# Decoupling the two spins with squares of Cholesky vectors: 6 electrons in 5 orbitals of the cation [CH2+]N=C(N)N with its N2–C3 bond stretched to 1.60 Å

The cation C₂H₆N₃⁺ (SMILES [CH2+]N=C(N)N, with its heavy atoms numbered from the left), with its N2–C3 bond stretched from 1.33 to 1.60 Å. Bond lengths in Å: C1–N2 1.25. We keep 6 electrons in 5 localized RHF/6-31G orbitals, and freeze the other 32. Filled in the mean field: 1 = sp(N2), 2 = π(C1–N2), 3 = σ(N2–C3). Empty: 4 = σ*(N2–C3), 5 = π*(C1–N2). The exchange integrals (pq|pq) listed below are rounded up, to keep the repulsion positive.

H = Σ h_pq E_pq + ½ Σ (pq|rs) (E_pq E_rs − δ_qr E_ps), where E_pq = a†_p↑ a_q↑ + a†_p↓ a_q↓. It is defined by these rounded integrals, in units of 5 millihartree, with h_pq = h_qp and (pq|rs) = (qp|rs) = (rs|pq). Any others are zero.
h11 = −670, h22 = −589, h33 = −685, h44 = −541, h55 = −486, h13 = −45, h14 = −9, h25 = 115, h34 = −95
(11|11) = 146, (11|22) = 98, (11|33) = 98, (11|44) = 102, (11|55) = 90, (22|22) = 102, (22|33) = 85, (22|44) = 86, (22|55) = 100, (33|33) = 134, (33|44) = 128, (33|55) = 77, (44|44) = 131, (44|55) = 79, (55|55) = 108
(12|12) = 8, (13|13) = 7, (14|14) = 7, (15|15) = 7, (23|23) = 5, (24|24) = 4, (25|25) = 31, (34|34) = 36, (35|35) = 4, (45|45) = 4
(11|13) = 7, (11|14) = 1, (11|25) = −31, (11|34) = 27, (22|13) = 1, (22|14) = −1, (22|25) = −13, (22|34) = 23, (33|13) = 6, (33|14) = 7, (33|25) = −25, (33|34) = 5, (44|13) = 5, (44|14) = 6, (44|25) = −26, (44|34) = 6, (55|13) = 1, (55|14) = −1, (55|25) = 1, (55|34) = 21
(12|15) = −7, (12|23) = 3, (12|24) = 2, (12|35) = −3, (12|45) = −2, (13|14) = 5, (13|25) = −4, (13|34) = 2, (14|25) = −2, (14|34) = −1, (15|23) = −3, (15|24) = −2, (15|35) = 3, (15|45) = 2, (23|24) = 3, (23|35) = −4, (23|45) = −3, (24|35) = −3, (24|45) = −3, (25|34) = −10, (35|45) = 3

Proved bounds are rounded outwards, and the gaps between them come from the printed numbers. Means, estimates and other approximate numbers below are rounded one at a time, so a list of them can miss its exact total in the last digit, and one that shows as zero may just be small. The bounds and gains that are used to compare choices come from unrounded coefficients, so a proof with rounded ones can differ from them. Choices that are combined are tuned again together, so their gains do not simply add.

The aim is to bound the lowest energy E of 6 electrons from below. Every level has a state with three electrons of each spin. One spin then has 10 states, against 100 for both together. So the plan is to pay for the repulsion between opposite spins with squares, and to solve what is left for each spin exactly.

## A trial state

H is small enough to diagonalize numerically, so we use the ground state and its energy to choose a short trial state, allowing up to seven configurations and 26 determinants in all. For an upper bound, mix these configurations, where |↑2↓20⟩ means a†_1↑ a†_2↑ a†_2↓ a†_3↓ a†_4↑ a†_4↓ acting on the vacuum, and so on:
φ1 = |22200⟩
φ2 = |20202⟩
φ3 = |22020⟩
φ4 = |2↑↑↓↓⟩ − 2|2↑↓↑↓⟩ + |2↑↓↓↑⟩ + |2↓↑↑↓⟩ − 2|2↓↑↓↑⟩ + |2↓↓↑↑⟩
φ5 = |20022⟩
φ6 = |02220⟩
φ7 = |↑2↓20⟩ − |↓2↑20⟩
The determinant |22200⟩ has the energy −2·670 − 2·589 − 2·685 + 146 + 102 + 134 + 4·98 + 4·98 + 4·85 − 2·8 − 2·7 − 2·5 = −2422. By the Slater–Condon rules, the lower triangle of ⟨φi|H + 2422|φj⟩ is
φ1: 0
φ2: 31, 152
φ3: 36, 0, 307
φ4: −60, −42, −42, 3108
φ5: 0, 36, 31, −60, 461
φ6: 7, 0, 7, 0, 0, 265
φ7: 2, 0, −56, 0, 0, −58, 502
Take ψ = 200 φ1 − 38 φ2 − 23 φ3 + 3 φ4 + 5 φ5 − 5 φ6 − 4 φ7. Then ⟨ψ|H + 2422|ψ⟩ = −473807 and ⟨ψ|ψ⟩ = 42163, so E ≤ −2422 − 473807/42163 ≤ −2433.23.

## The repulsion between the spins

For one spin, let δn1 be the occupation of orbital 1 less its value in φ1, let T12 = a†_1 a_2 + a†_2 a_1, and so on, and let X_pq be δn_p for p = q and T_pq for p < q. Then
H = −944 + H↑ + H↓ + C, with C = Σ (pq|rs) X_pq↑ X_rs↓.
Here H↑ has all the terms that act only on up electrons, along with the mean field of the down electrons in φ1, and likewise H↓. Eliminate δn5, since the δn add up to zero, and factorize C by Cholesky's method, each time taking the largest remaining diagonal element among the T that excite φ1. With the vectors rounded, and their weights lowered to keep the rest positive,
C = 35.7 L1↑ L1↓ + 28 L2↑ L2↓ + 6.9 L3↑ L3↓ + 6.7 L4↑ L4↓ + 3.4 L5↑ L5↓ + 1.3 L6↑ L6↓ + C′
L1 = T34 + 0.17 δn1 + 0.06 δn2 − 0.44 δn3 − 0.42 δn4 + 0.06 T13 − 0.03 T14 − 0.28 T25
L2 = T25 − 1.07 δn1 − 0.48 δn2 − 1.08 δn3 − 1.11 δn4 − 0.12 T13 − 0.08 T14
L3 = T15 − T12 − 0.43 T23 − 0.29 T24 + 0.43 T35 + 0.29 T45
L4 = T14 − 0.03 δn1 − 0.15 δn2 + 0.75 δn3 + 0.6 δn4 + 0.71 T13 − 0.01 T25 + 0.01 T34
L5 = T24 + 0.63 T23 − 0.63 T35 − 0.71 T45
L6 = T35 − 0.02 T12 + 0.02 T15 − T23 + 0.45 T45
Exact elimination shows that the matrix of C′ is positive too, so C′ is a sum of more such terms.

## The plain squares

The square (L↑ + L↓)² shows that L↑ L↓ ≥ −½ L↑² − ½ L↓². Using this for every term cancels the repulsion within each spin too, and leaves each spin the one-electron operator
F = −783.5 − 73.5 δn1 − 94 δn2 − 144 δn3 − 29 δn5 − 26 T13 − 1.5 T14 − 10 T25 + 4 T34
Its lowest eigenvalue, rounded down and checked in exact arithmetic, gives Onsager's bound, E ≥ −944 − 2·785.19 = −2514.38, which is about 81.15 below the upper bound. In φ1, each T_ia from a filled to an empty orbital has ⟨T_ia²⟩ = 1, so these squares have the mean Σ (ia|ia) = 7 + 7 + 4 + 31 + 36 + 4 = 89.

## Squares that nearly vanish

Let A be the anti-Hermitian partner of L, with a†_i a_a − a†_a a_i in place of each such T_ia, and no other terms. Then L + A annihilates φ1. For any w > 0 and any y,
w |L↑ + y A↑ + L↓/4w|² = ½ L↑ L↓ + w |L↑ + y A↑|² + L↓²/16w,
where |B|² = B†B, and the same square with the spins exchanged pays for the other half. The plain square has w = ¼ and y = 0. With y near 1, a larger w lowers φ1 less, but lowers the state that L excites more. Suppose that L has the weight K, and that the state excited by its first T lies Δ above φ1 in F. If nothing else mattered, the best values would be w = √(Δ² + K²)/4K and y = Δ/√(Δ² + K²), and would raise the bound by K + Δ − √(Δ² + K²).

That estimate takes each vector alone, and ignores all other states and terms. The last column is what each really adds to those above it, with every w and y tuned (computed, not proved).

| vector | K | Δ | estimated w | estimated gain | computed gain |
| --- | --- | --- | --- | --- | --- |
| L1 | 35.7 | 144 | 1.0 | 31.34 | 28.00 |
| L2 | 28 | 65 | 0.6 | 22.23 | 18.28 |
| L3 | 6.9 | 44.5 | 1.6 | 6.37 | 10.64 |
| L4 | 6.7 | 73.5 | 2.8 | 6.40 | 6.17 |
| L5 | 3.4 | 94 | 6.9 | 3.34 | 3.05 |
| L6 | 1.3 | 115 | 22.1 | 1.29 | 1.50 |

Treat L1, L2, L3, L4, L5 and L6, and keep the plain squares for the rest. Each spin is then left with the matrix F − Σ K (w |L + y A|² + L²/16w − ½ L²). Rounding can spoil the best w and y, so for a proof we tune them three times, with different safety margins, and keep the best rounded set.
Tuning gives (w, y) = (0.6, 0.85) for L1, (w, y) = (0.4, 0.94) for L2, (w, y) = (0.63, 1.11) for L3, (w, y) = (0.77, 1.06) for L4, (w, y) = (0.83, 1.03) for L5 and (w, y) = (1.24, 1.25) for L6. With one spin's occupations written in a row, the lowest diagonal elements of its matrix are then about
11100: −750.4, 10110: −704.9, 01110: −724.5, 10101: −744.1, 01101: −746.1, 10011: −700.3, 01011: −710.2, 00111: −737.6
Its lowest eigenvector has a weight of about 0.86 on the mean field, and its lowest eigenvalue is at least −751.37. So E ≥ −944 − 2·751.37 = −2446.74.

The lower bound is at most 13.51 below the upper bound. Evaluating each nonnegative part in ψ shows where that slack lies.

| part | slack |
| --- | --- |
| the squares for L1 | 1.97 |
| the squares for L2 | 2.18 |
| the squares for L3 | 2.19 |
| the squares for L4 | 0.99 |
| the squares for L5 | 0.76 |
| the squares for L6 | 0.47 |
| the plain squares for the rest of C | 1.41 |
| each spin's matrix, above its lowest eigenvalue | 3.52 |
| rounding of the total and of the rows above | 0.02 |

## Recentring

Each spin can now move away from the mean field without paying for the repulsion between the two spins' displacements. To make it pay, measure each X from a new centre x. Then
C = Σ (pq|rs) [(X↑ − x)_pq (X↓ − x)_rs + x_pq (X↑ + X↓ − x)_rs].
Treat the first term as before, with the same A, and give each spin its own linear term and half of the constant. The best centres are the means of the X in the lowest state, or mixture of states, that results.

In the present eigenvector, the largest means are about 0.13 for T14, 0.57 for T25 and −0.21 for T34. A numerical search leads to the centres −0.02 for δn1, −0.08 for δn2, −0.02 for δn3, 0.04 for δn4, 0.08 for δn5, 0.04 for T13, −0.01 for T14 and −0.01 for T34.
Tuning gives (w, y) = (0.66, 0.85) for L1, (w, y) = (0.45, 0.88) for L2, (w, y) = (0.74, 0.95) for L3, (w, y) = (0.69, 0.97) for L4, (w, y) = (0.82, 1.13) for L5 and (w, y) = (0.84, 1.02) for L6. With one spin's occupations written in a row, the lowest diagonal elements of its matrix are then about
11100: −749.7, 10110: −704.9, 01110: −717.6, 10101: −745.0, 01101: −743.7, 10011: −706.0, 01011: −707.3, 00111: −732.0
Its lowest eigenvector has a weight of about 0.98 on the mean field, and its lowest eigenvalue is at least −749.86. So E ≥ −944 − 2·749.86 = −2443.72.

The lower bound is at most 10.49 below the upper bound. Evaluating each nonnegative part in ψ shows where that slack lies.

| part | slack |
| --- | --- |
| the squares for L1 | 1.70 |
| the squares for L2 | 1.67 |
| the squares for L3 | 1.93 |
| the squares for L4 | 1.09 |
| the squares for L5 | 0.84 |
| the squares for L6 | 0.29 |
| the plain squares for the rest of C | 1.45 |
| each spin's matrix, above its lowest eigenvalue | 1.52 |

## Result

So −2443.72 ≤ E ≤ −2433.23 is proved for this Hamiltonian. The window is 10.49 wide (about 52 millihartree), against the 11.23 by which the upper bound lies below the mean-field determinant. Diagonalizing in floating point gives E ≈ −2433.64, which isn't part of the proof.

# The same method for 6 electrons in 5 orbitals of the cation [CH2+]N=C(N)N with its N2–C3 bond stretched to 2.30 Å

The cation C₂H₆N₃⁺ (SMILES [CH2+]N=C(N)N, with its heavy atoms numbered from the left), with its N2–C3 bond stretched from 1.33 to 2.30 Å. Bond lengths in Å: C1–N2 1.25. We keep 6 electrons in 5 localized RHF/6-31G orbitals, and freeze the other 32. Filled in the mean field: 1 = sp(N2), 2 = π(C1–N2), 3 = σ(N2–C3). Empty: 4 = σ*(N2–C3), 5 = π*(C1–N2). The exchange integrals (pq|pq) listed below are rounded up, to keep the repulsion positive.

H = Σ h_pq E_pq + ½ Σ (pq|rs) (E_pq E_rs − δ_qr E_ps), where E_pq = a†_p↑ a_q↑ + a†_p↓ a_q↓. It is defined by these rounded integrals, in units of 5 millihartree, with h_pq = h_qp and (pq|rs) = (qp|rs) = (rs|pq). Any others are zero.
h11 = −671, h22 = −554, h33 = −502, h44 = −544, h55 = −459, h13 = −23, h14 = −13, h25 = 102, h34 = −79
(11|11) = 159, (11|22) = 102, (11|33) = 75, (11|44) = 112, (11|55) = 93, (22|22) = 104, (22|33) = 60, (22|44) = 90, (22|55) = 101, (33|33) = 105, (33|44) = 89, (33|55) = 56, (44|44) = 113, (44|55) = 84, (55|55) = 108
(12|12) = 11, (13|13) = 5, (14|14) = 14, (15|15) = 10, (23|23) = 2, (24|24) = 4, (25|25) = 32, (34|34) = 30, (35|35) = 1, (45|45) = 3
(11|13) = −1, (11|14) = −1, (11|25) = −37, (11|34) = 29, (22|25) = −13, (22|34) = 23, (33|13) = 4, (33|14) = 7, (33|25) = −14, (33|34) = −17, (44|13) = 2, (44|14) = 5, (44|25) = −24, (44|34) = 15, (55|34) = 21
(12|15) = −10, (12|23) = 1, (12|24) = 1, (12|35) = −1, (12|45) = −1, (13|14) = 8, (13|25) = −1, (14|25) = −2, (14|34) = −1, (15|23) = −1, (15|24) = −1, (15|35) = 1, (15|45) = 1, (23|24) = 2, (23|35) = −1, (23|45) = −2, (24|35) = −1, (24|45) = −3, (25|34) = −8, (35|45) = 1

The aim is to bound the lowest energy E of 6 electrons from below. Every level has a state with three electrons of each spin. One spin then has 10 states, against 100 for both together.

## A trial state

H is small enough to diagonalize numerically, so we use the ground state and its energy to choose a short trial state, allowing up to seven configurations and 26 determinants in all. For an upper bound, mix these configurations, where |22↑↓0⟩ means a†_1↑ a†_1↓ a†_2↑ a†_2↓ a†_3↑ a†_4↓ acting on the vacuum, and so on:
φ1 = |22200⟩
φ2 = |20202⟩
φ3 = |22020⟩
φ4 = |22↑↓0⟩ − |22↓↑0⟩
φ5 = |02220⟩
φ6 = |2↑↑↓↓⟩ − 2|2↑↓↑↓⟩ + |2↑↓↓↑⟩ + |2↓↑↑↓⟩ − 2|2↓↑↓↑⟩ + |2↓↓↑↑⟩
φ7 = |2↑20↓⟩ − |2↓20↑⟩
The determinant |22200⟩ has the energy −2·671 − 2·554 − 2·502 + 159 + 104 + 105 + 4·102 + 4·75 + 4·60 − 2·11 − 2·5 − 2·2 = −2174. By the Slater–Condon rules, the lower triangle of ⟨φi|H + 2174|φj⟩ is
φ1: 0
φ2: 32, 146
φ3: 30, 0, 170
φ4: −4, 0, 60, 190
φ5: 14, 0, 5, −16, 180
φ6: −48, −36, −36, −72, 0, 1974
φ7: −4, 22, 0, −28, 0, −24, 200
Take ψ = 50 φ1 − 10 φ2 − 9 φ3 + 4 φ4 − 3 φ5 + φ6 + 2 φ7. Then ⟨ψ|H + 2174|ψ⟩ = −38894 and ⟨ψ|ψ⟩ = 2742, so E ≤ −2174 − 38894/2742 ≤ −2188.18.

## The repulsion between the spins

For one spin, let δn1 be the occupation of orbital 1 less its value in φ1, let T12 = a†_1 a_2 + a†_2 a_1, and so on, and let X_pq be δn_p for p = q and T_pq for p < q. Then
H = −842 + H↑ + H↓ + C, with C = Σ (pq|rs) X_pq↑ X_rs↓.
Eliminate δn5, since the δn add up to zero, and factorize C by Cholesky's method, each time taking the largest remaining diagonal element among the T that excite φ1. With the vectors rounded, and their weights lowered to keep the rest positive,
C = 31.8 L1↑ L1↓ + 27.5 L2↑ L2↓ + 13.6 L3↑ L3↓ + 9.9 L4↑ L4↓ + 3.8 L5↑ L5↓ + 0.6 L6↑ L6↓ + C′
L1 = T25 − 1.16 δn1 − 0.41 δn2 − 0.44 δn3 − 0.75 δn4 − 0.03 T13 − 0.06 T14 − 0.25 T34
L2 = T34 − 0.04 δn1 − 0.04 δn2 − 1.48 δn3 − 0.43 δn4 − 0.01 T13 − 0.05 T14
L3 = T14 − 0.24 δn1 − 0.06 δn2 + 0.3 δn3 + 0.22 δn4 + 0.57 T13 − 0.01 T25 − 0.01 T34
L4 = T15 − T12 − 0.1 T23 − 0.1 T24 + 0.1 T35 + 0.1 T45
L5 = T24 + 0.49 T23 − 0.23 T35 − 0.74 T45
L6 = T35 − 0.01 T12 + 0.01 T15 − 0.68 T23 − 0.04 T24 + 0.36 T45
Exact elimination shows that the matrix of C′ is positive too, so C′ is a sum of more such terms.

## The plain squares

The square (L↑ + L↓)² shows that L↑ L↓ ≥ −½ L↑² − ½ L↓². Using this for every term cancels the repulsion within each spin too, and leaves each spin the one-electron operator
F = −711.5 − 98.5 δn1 − 98.5 δn2 − 93.5 δn3 − 44 δn4 − 36 δn5 − 19 T13 − 4 T14 − 12.5 T25 − 13.5 T34
Its lowest eigenvalue, rounded down and checked in exact arithmetic, gives Onsager's bound, E ≥ −842 − 2·717.37 = −2276.74, which is about 88.56 below the upper bound. In φ1, each T_ia from a filled to an empty orbital has ⟨T_ia²⟩ = 1, so these squares have the mean Σ (ia|ia) = 14 + 10 + 4 + 32 + 30 + 1 = 91.

## Squares that nearly vanish

The last column is what each really adds to those above it, with every w and y tuned (computed, not proved).

| vector | K | Δ | estimated w | estimated gain | computed gain |
| --- | --- | --- | --- | --- | --- |
| L1 | 31.8 | 62.5 | 0.6 | 24.18 | 21.38 |
| L2 | 27.5 | 49.5 | 0.5 | 20.37 | 20.69 |
| L3 | 13.6 | 54.5 | 1.0 | 11.93 | 1.81 |
| L4 | 9.9 | 62.5 | 1.6 | 9.12 | 11.42 |
| L5 | 3.8 | 54.5 | 3.6 | 3.67 | 0.28 |
| L6 | 0.6 | 57.5 | 24.0 | 0.60 | 0.56 |

Treat L1, L2, L3 and L4, and keep the plain squares for the rest.
Tuning gives (w, y) = (0.45, 0.78) for L1, (w, y) = (0.31, 0.85) for L2, (w, y) = (0.32, 0.42) for L3 and (w, y) = (0.8, 1.13) for L4. With one spin's occupations written in a row, the lowest diagonal elements of its matrix are then about
11100: −685.2, 11010: −671.0, 10110: −657.4, 10101: −675.7, 01101: −679.7, 10011: −661.3, 01011: −665.7, 00111: −667.3
Its lowest eigenvector has a weight of about 0.64 on the mean field, and its lowest eigenvalue is at least −689.73. So E ≥ −842 − 2·689.73 = −2221.46.

The lower bound is at most 33.28 below the upper bound.

| part | slack |
| --- | --- |
| the squares for L1 | 2.33 |
| the squares for L2 | 7.35 |
| the squares for L3 | 6.20 |
| the squares for L4 | 2.50 |
| the plain squares for the rest of C | 6.30 |
| each spin's matrix, above its lowest eigenvalue | 8.60 |

## Recentring

Each spin can now move away from the mean field without paying for the repulsion between the two spins' displacements. To make it pay, measure each X from a new centre x.

In the present eigenvector, the largest means are about 0.34 for δn4, 0.48 for T25 and 0.79 for T34. With every vector treated, and the centres tuned to suit, going back to the plain square would lose about 2.29 for L5 and 0.36 for L6 (computed, not proved). So treat L5 too. For that choice, a numerical search leads to the centres −0.07 for δn1, −0.07 for δn2, −0.11 for δn3, 0.18 for δn4, 0.07 for δn5, 0.2 for T13, −0.04 for T14, 0.08 for T25 and 0.06 for T34.
Tuning gives (w, y) = (0.46, 0.77) for L1, (w, y) = (0.36, 0.81) for L2, (w, y) = (0.41, 0.8) for L3, (w, y) = (0.63, 0.94) for L4 and (w, y) = (0.47, 1.01) for L5. With one spin's occupations written in a row, the lowest diagonal elements of its matrix are then about
11100: −682.7, 11010: −667.7, 10110: −665.9, 01110: −659.0, 10101: −670.4, 01101: −654.5, 10011: −659.0, 00111: −662.9
Its lowest eigenvector has a weight of about 0.29 on the mean field, and its lowest eigenvalue is at least −683.14. So E ≥ −842 − 2·683.14 = −2208.28.

The lower bound is at most 20.10 below the upper bound.

| part | slack |
| --- | --- |
| the squares for L1 | 2.34 |
| the squares for L2 | 4.86 |
| the squares for L3 | 3.35 |
| the squares for L4 | 2.78 |
| the squares for L5 | 1.04 |
| the plain squares for the rest of C | 3.08 |
| each spin's matrix, above its lowest eigenvalue | 2.64 |
| rounding of the total and of the rows above | 0.01 |

## Result

So −2208.28 ≤ E ≤ −2188.18 is proved for this Hamiltonian. The window is 20.10 wide (about 101 millihartree), against the 14.18 by which the upper bound lies below the mean-field determinant. Diagonalizing in floating point gives E ≈ −2190.03, which isn't part of the proof.

# The same method for 6 electrons in 5 orbitals of the cation [CH2+]N=C(N)N with its N2–C3 bond stretched to 3.45 Å

The cation C₂H₆N₃⁺ (SMILES [CH2+]N=C(N)N, with its heavy atoms numbered from the left), with its N2–C3 bond stretched from 1.33 to 3.45 Å. Bond lengths in Å: C1–N2 1.25. We keep 6 electrons in 5 localized RHF/6-31G orbitals, and freeze the other 32. Filled in the mean field: 1 = sp(N2), 2 = πz(C1–N2), 3 = sp(C3). Empty: 4 = p(N2), 5 = πz*(C1–N2). The exchange integrals (pq|pq) listed below are rounded up, to keep the repulsion positive.

H = Σ h_pq E_pq + ½ Σ (pq|rs) (E_pq E_rs − δ_qr E_ps), where E_pq = a†_p↑ a_q↑ + a†_p↓ a_q↓. It is defined by these rounded integrals, in units of 10 millihartree, with h_pq = h_qp and (pq|rs) = (qp|rs) = (rs|pq). Any others are zero.
h11 = −321, h22 = −268, h33 = −191, h44 = −273, h55 = −214, h13 = −1, h14 = 3, h25 = 46, h34 = 27
(11|11) = 80, (11|22) = 53, (11|33) = 23, (11|44) = 62, (11|55) = 46, (22|22) = 54, (22|33) = 19, (22|44) = 51, (22|55) = 50, (33|33) = 57, (33|44) = 25, (33|55) = 17, (44|44) = 63, (44|55) = 45, (55|55) = 54
(12|12) = 7, (13|13) = 1, (14|14) = 10, (15|15) = 5, (23|23) = 1, (24|24) = 3, (25|25) = 16, (34|34) = 7, (45|45) = 2
(11|13) = −1, (11|25) = −19, (11|34) = −11, (22|25) = −8, (22|34) = −9, (33|14) = −1, (33|25) = −3, (33|34) = 11, (44|14) = −1, (44|25) = −13, (44|34) = −11, (55|25) = 1, (55|34) = −8
(12|15) = −5, (13|14) = −3, (23|24) = −1, (24|45) = −1, (25|34) = 3

The aim is to bound the lowest energy E of 6 electrons from below. Every level has a state with three electrons of each spin. One spin then has 10 states, against 100 for both together.

## A trial state

H is small enough to diagonalize numerically, so we use the ground state and its energy to choose a short trial state, allowing up to seven configurations and 26 determinants in all. For an upper bound, mix these configurations, where |22↑↓0⟩ means a†_1↑ a†_1↓ a†_2↑ a†_2↓ a†_3↑ a†_4↓ acting on the vacuum, and so on:
φ1 = |22200⟩
φ2 = |20202⟩
φ3 = |02220⟩
φ4 = |22020⟩
φ5 = |22↑↓0⟩ − |22↓↑0⟩
φ6 = |2↑↑↓↓⟩ − |2↑↓↑↓⟩ − |2↓↑↓↑⟩ + |2↓↓↑↑⟩
φ7 = |2↑20↓⟩ − |2↓20↑⟩
The determinant |22200⟩ has the energy −2·321 − 2·268 − 2·191 + 80 + 54 + 57 + 4·53 + 4·23 + 4·19 − 2·7 − 2·1 − 2·1 = −1007. By the Slater–Condon rules, the lower triangle of ⟨φi|H + 1007|φj⟩ is
φ1: 0
φ2: 16, 78
φ3: 10, 0, 75
φ4: 7, 0, 1, 104
φ5: 4, 0, 6, −40, 48
φ6: 12, 12, 0, 12, −42, 284
φ7: −2, 16, 0, 0, 12, 10, 102
Take ψ = 100 φ1 − 19 φ2 − 11 φ3 − 12 φ4 − 19 φ5 − 5 φ6 + 7 φ7. Then ⟨ψ|H + 1007|ψ⟩ = −75841 and ⟨ψ|ψ⟩ = 11546, so E ≤ −1007 − 75841/11546 ≤ −1013.56.

## The repulsion between the spins

For one spin, let δn1 be the occupation of orbital 1 less its value in φ1, let T12 = a†_1 a_2 + a†_2 a_1, and so on, and let X_pq be δn_p for p = q and T_pq for p < q. Then
H = −381 + H↑ + H↓ + C, with C = Σ (pq|rs) X_pq↑ X_rs↓.
Eliminate δn5, since the δn add up to zero, and factorize C by Cholesky's method, each time taking the largest remaining diagonal element among the T that excite φ1. With the vectors rounded, and their weights lowered to keep the rest positive,
C = 15.9 L1↑ L1↓ + 9.9 L2↑ L2↓ + 6.3 L3↑ L3↓ + 4.9 L4↑ L4↓ + 2.9 L5↑ L5↓ + C′
L1 = T25 − 1.25 δn1 − 0.56 δn2 − 0.25 δn3 − 0.88 δn4 + 0.19 T34
L2 = T14 − 0.1 δn3 − 0.1 δn4 − 0.3 T13
L3 = T34 + 0.12 δn1 + 0.11 δn2 + 3.07 δn3 − 0.05 δn4
L4 = T15 − T12
L5 = T24 − 0.33 T23 − 0.33 T45
Exact elimination shows that the matrix of C′ is positive too, so C′ is a sum of more such terms.

## The plain squares

The square (L↑ + L↓)² shows that L↑ L↓ ≥ −½ L↑² − ½ L↓². Using this for every term cancels the repulsion within each spin too, and leaves each spin the one-electron operator
F = −333.5 − 60.5 δn1 − 56.5 δn2 − 26 δn3 − 39.5 δn4 − 26.5 δn5 − 2.5 T13 + 1.5 T14 − 7.5 T25 + 11 T34
Its lowest eigenvalue, rounded down and checked in exact arithmetic, gives Onsager's bound, E ≥ −381 − 2·354.98 = −1090.96, which is about 77.40 below the upper bound. In φ1, each T_ia from a filled to an empty orbital has ⟨T_ia²⟩ = 1, so these squares have the mean Σ (ia|ia) = 10 + 5 + 3 + 16 + 7 = 41.

## Squares that nearly vanish

The last column is what each really adds to those above it, with every w and y tuned (computed, not proved).

| vector | K | Δ | estimated w | estimated gain | computed gain |
| --- | --- | --- | --- | --- | --- |
| L1 | 15.9 | 30 | 0.5 | 11.95 | 11.80 |
| L2 | 9.9 | 21 | 0.6 | 7.68 | 0.23 |
| L3 | 6.3 | −13.5 | no room | no room | 0.68 |
| L4 | 4.9 | 34 | 1.8 | 4.55 | 5.89 |
| L5 | 2.9 | 17 | 1.5 | 2.65 | 0.03 |

Treat L1 and L4, and keep the plain squares for the rest.
Tuning gives (w, y) = (0.45, 0.87) for L1 and (w, y) = (1.12, 1.13) for L4. With one spin's occupations written in a row, the lowest diagonal elements of its matrix are then about
11100: −325.6, 11010: −340.6, 11001: −334.1, 10101: −326.3, 01101: −327.5, 10011: −340.3, 01011: −340.3, 00111: −325.7
Its lowest eigenvector has a weight of about 0.21 on the mean field, and its lowest eigenvalue is at least −346.09. So E ≥ −381 − 2·346.09 = −1073.18.

The lower bound is at most 59.62 below the upper bound.

| part | slack |
| --- | --- |
| the squares for L1 | 1.33 |
| the squares for L4 | 1.16 |
| the plain squares for the rest of C | 24.32 |
| each spin's matrix, above its lowest eigenvalue | 32.81 |

## Recentring

Each spin can now move away from the mean field without paying for the repulsion between the two spins' displacements. To make it pay, measure each X from a new centre x.

In the present eigenvector, the largest means are about −0.79 for δn3, 0.79 for δn4 and −0.80 for T34. With every vector treated, and the centres tuned to suit, going back to the plain square would lose about 5.97 for L2, 5.75 for L3 and 1.04 for L5 (computed, not proved). So treat L2, L3 and L5 too. For that choice, a numerical search leads to the centres −0.06 for δn1, −0.07 for δn2, −0.19 for δn3, 0.25 for δn4, 0.07 for δn5, 0.21 for T13, 0.01 for T14, 0.14 for T25 and −0.03 for T34.
Tuning gives (w, y) = (0.4, 0.8) for L1, (w, y) = (0.42, 0.78) for L2, (w, y) = (0.26, 0.67) for L3, (w, y) = (0.67, 1.01) for L4 and (w, y) = (0.46, 0.81) for L5. With one spin's occupations written in a row, the lowest diagonal elements of its matrix are then about
11100: −323.2, 11010: −322.3, 10110: −321.1, 01110: −317.2, 10101: −316.0, 10011: −316.6, 01011: −312.2, 00111: −319.2
Its lowest eigenvector has a weight of about 0.83 on the mean field, and its lowest eigenvalue is at least −323.6. So E ≥ −381 − 2·323.6 = −1028.2.

The lower bound is at most 14.64 below the upper bound.

| part | slack |
| --- | --- |
| the squares for L1 | 1.70 |
| the squares for L2 | 1.51 |
| the squares for L3 | 6.77 |
| the squares for L4 | 1.36 |
| the squares for L5 | 0.75 |
| the plain squares for the rest of C | 1.62 |
| each spin's matrix, above its lowest eigenvalue | 0.93 |

## Result

So −1028.20 ≤ E ≤ −1013.56 is proved for this Hamiltonian. The window is 14.64 wide (about 146 millihartree), against the 6.56 by which the upper bound lies below the mean-field determinant. Diagonalizing in floating point gives E ≈ −1014.38, which isn't part of the proof.